Onsager's bound for 30 line charges in a round harmonic trap

30 classical line charges (or point vortices) move in a plane, each of charge q = 1. A pair at distance r has the energy −qq′ ln r, and the trap gives each particle ρ²/2, where ρ is its distance from the centre. A charge 30 of the same sign is fixed at the centre. Enclose the lowest energy E₀.

Bounds are rounded outwards (lower ones down, upper ones up). Gaps come from the printed bounds.

Onsager's idea is to smear each charge over a disc of radius a. By Newton's theorem that can only lower the repulsions, and it adds the self-energy q²(1/8 − ½ ln a). The result is a charged fluid, whose energy is convex in its density, so it can't lie below the fluid's equilibrium.

The fluid. A layer that encloses the charge y balances at ρ² = y, and adds (y/2)(1 − ln y) per unit charge, whose integral is y²(3/8 − ¼ ln y). Here y runs from 30 to 60, so ρ runs from 5.4772 to 7.746 and the energy is −1907.141.

Smearing also raises a particle's trap energy by (1/4)qa². The two costs are least at a² = q, when the disc has the fluid's density, and then total q²(3/8 − ½ ln a). So a = 1, and with the unrounded a each particle costs 0.375. Subtracting 11.250 gives E₀ ≥ −1918.391.

The best of 300 numerical descents gives −1918.391 ≤ E₀ ≤ −1917.611. Its particles lie at these ρ:
fluid | crystal | 2a | median distance to the nearest particle
5.48–7.75 | 15 at 6.25, 15 at 7.07 | 2.00 | 1.61

Overlapping discs account for 13.9% of the gap (uncertified, from unrounded values): 30 pairs within 2.00, the closest at 1.61. The rest is the smeared crystal's energy above the fluid's. Relative to Σq² = 30, the gap is 2.6%. Other shapes, each at its best size, do no better:
smearing | lower bound | gap
hollow rings | −1919.84 | 7.4%
Gaussian clouds | −1918.97 | 4.5%